Charge transfer with four strictly correlated electrons on 9 sites of a triangular lattice

A finite lattice model has four electrons, at most one per site. Along two unit vectors at 60°, the sites are A (0,0), B (1,0), C (3,0), D (4,0), E (5,0), F (4,1), G (5,1), H (3,2), J (4,2):

  A B   C D E
           F G
          H J

The Coulomb pair energy 100/r is rounded to w = 100, 58, 50, 38, 33, 29, 28, 25, 23, 22, 20, 19, 18 at squared distances r² = 1, 3, 4, 7, 9, 12, 13, 16, 19, 21, 25, 28, 31. For 0 ≤ x ≤ 0.9 the mean occupations are ρ = A 0.1, B x, C 0.3, D 0.4, E 0.5, F 0.8, G 0.5, H 0.5, J 0.9 − x. A plan is a mixture of configurations (lists of occupied sites) with these means, and V(x) is the least mean repulsion of any plan.

The pair energies are
    B  C   D   E   F   G   H   J
A 100 33  25  20  22  18  23  19
B     50  33  25  28  22  29  23
C        100  50  58  38  50  38
D            100 100  58  58  50
E                100 100  50  58
F                    100 100 100
G                         58 100
H                            100

Lower bounds. For a potential u on the sites, let c be the least of repulsion minus summed u over the 126 configurations. Averaging over a plan gives V(x) ≥ c + Σ u_i ρ_i(x), a line of slope u_B − u_J. Each u below is optimal at the stated x, and a configuration that attains c is in brackets.
1. At x = 0, u = (0, 15, 85, 159, 162, 273, 192, 189, 223) has c = 316 − 655 = −339 (ADFJ) and Σuρ = 779.7 − 208x, so V ≥ 440.7 − 208x.
2. At x = 0.9, u = (0, 28, 104, 149, 143, 208, 128, 125, 121) has c = 283 − 455 = −172 (ACEF) and Σuρ = 564.1 − 93x, so V ≥ 392.1 − 93x.
3. Lines 1 and 2 cross at x ≈ 0.42, where u = (0, 18, 88, 158, 158, 234, 160, 151, 153) has c = 323 − 552 = −229 (ADFG) and Σuρ = 649 − 135x, so V ≥ 420 − 135x.
4. Lines 1 and 3 cross at x ≈ 0.28, where u = (0, 15, 85, 155, 158, 234, 166, 176, 184) has c = 316 − 573 = −257 (ADFJ) and Σuρ = 690.3 − 169x, so V ≥ 433.3 − 169x.
5. Lines 2 and 3 cross at x ≈ 0.66, where u = (0, 18, 88, 142, 142, 218, 144, 135, 137) has c = 269 − 450 = −181 (ACFG) and Σuρ = 591.4 − 119x, so V ≥ 410.4 − 119x.
6. Lines 1 and 4 cross at x ≈ 0.19, where u = (0, 15, 85, 155, 158, 269, 188, 189, 219) has c = 316 − 643 = −327 (ADFJ) and Σuρ = 767.3 − 204x, so V ≥ 440.3 − 204x.
7. Lines 3 and 4 cross at x ≈ 0.39, where u = (0, 18, 88, 158, 158, 234, 166, 176, 184) has c = 316 − 576 = −260 (ADFJ) and Σuρ = 692.4 − 166x, so V ≥ 432.4 − 166x.
8. Lines 2 and 5 cross at x ≈ 0.70, where u = (0, 27, 103, 148, 142, 208, 128, 125, 121) has c = 283 − 453 = −170 (ACEF) and Σuρ = 562.9 − 94x, so V ≥ 392.9 − 94x.

Upper bounds. At both ends, and wherever the highest line changes, a plan attains it:
x = 0: 0.2 CEFJ + 0.2 DGHJ + 0.2 EFHJ + 0.1 AEFJ + 0.1 CFGJ + 0.1 DFGH + 0.1 DFGJ costs 0.2·404 + 0.2·424 + 0.2·508 + 0.1·319 + 0.1·434 + 0.1·474 + 0.1·508 = 440.7.
Lines 1 and 6, x = 0.4/4 = 0.1: 0.2 CEFJ + 0.2 DFGH + 0.2 DGHJ + 0.1 AEFJ + 0.1 BEFJ + 0.1 CFGJ + 0.1 EFHJ costs 0.2·404 + 0.2·474 + 0.2·424 + 0.1·319 + 0.1·334 + 0.1·434 + 0.1·508 = 419.9.
Lines 6 and 4, x = 7/35 = 0.2: 0.2 BEFJ + 0.2 CEFJ + 0.2 DFGH + 0.2 DGHJ + 0.1 AEFJ + 0.1 CFGH costs 0.2·334 + 0.2·404 + 0.2·474 + 0.2·424 + 0.1·319 + 0.1·404 = 399.5.
Lines 4 and 7, x = 0.9/3 = 0.3: 0.3 BEFJ + 0.2 CEFJ + 0.2 DFGH + 0.1 ADGH + 0.1 CFGH + 0.1 DGHJ costs 0.3·334 + 0.2·404 + 0.2·474 + 0.1·240 + 0.1·404 + 0.1·424 = 382.6.
Lines 7 and 3, x = 12.4/31 = 0.4: 0.3 BEFJ + 0.2 CEFJ + 0.2 DFGH + 0.1 ADGH + 0.1 BDGH + 0.1 CFGH costs 0.3·334 + 0.2·404 + 0.2·474 + 0.1·240 + 0.1·258 + 0.1·404 = 366.
Lines 3 and 5, x = 9.6/16 = 0.6: 0.2 BDFG + 0.2 BEFH + 0.2 CEFJ + 0.1 ADGH + 0.1 BDGH + 0.1 BEFJ + 0.1 CFGH costs 0.2·341 + 0.2·332 + 0.2·404 + 0.1·240 + 0.1·258 + 0.1·334 + 0.1·404 = 339.
Lines 5 and 8, x = 17.5/25 = 0.7: 0.3 BEFH + 0.2 BDFG + 0.2 BDGH + 0.2 CEFJ + 0.1 ACFG costs 0.3·332 + 0.2·341 + 0.2·258 + 0.2·404 + 0.1·269 = 327.1.
Lines 8 and 2, x = 0.8: 0.3 BEFH + 0.2 BDFG + 0.2 BDGH + 0.1 ACEF + 0.1 BCFG + 0.1 CEFJ costs 0.3·332 + 0.2·341 + 0.2·258 + 0.1·283 + 0.1·296 + 0.1·404 = 317.7.
x = 0.9: 0.3 BEFH + 0.2 BDFG + 0.2 BDGH + 0.1 ACEF + 0.1 BCEF + 0.1 BCFG costs 0.3·332 + 0.2·341 + 0.2·258 + 0.1·283 + 0.1·311 + 0.1·296 = 308.4.
Mixing neighbouring plans attains it in between, so V is exact throughout. Its greatest sag below its end-to-end chord is 15.9, and relative to that the largest gap was 64% with 2 lines, 23% with 3, 6.5% with 4, 2.3% with 5, 1.7% with 6 and 0.60% with 7.

At a kink two potentials are optimal, so their difference stops a combination of counts n from fluctuating:
x | slope | in every optimal plan
0.1 | −208 → −204 | n(ABCH) = 1
0.2 | −204 → −169 | 35n(FJ) + 22n(G) + 13n(H) = 70, and also n(FGJ) = 2
0.3 | −169 → −166 | n(BCD) = 1
0.4 | −166 → −135 | 31n(J) + 25n(H) + 6n(G) = 31, and also n(GJ) = 1
0.6 | −135 → −119 | n(ABC) = 1
0.7 | −119 → −94 | 31n(C) + 25n(B) + 22n(D) + 16n(AE) + 6n(FH) = 53, and also n(BC) = 1
0.8 | −94 → −93 | n(BCDE) = 2
For any bias b between −204 and −169, V(x) − bx is least at x = 0.2.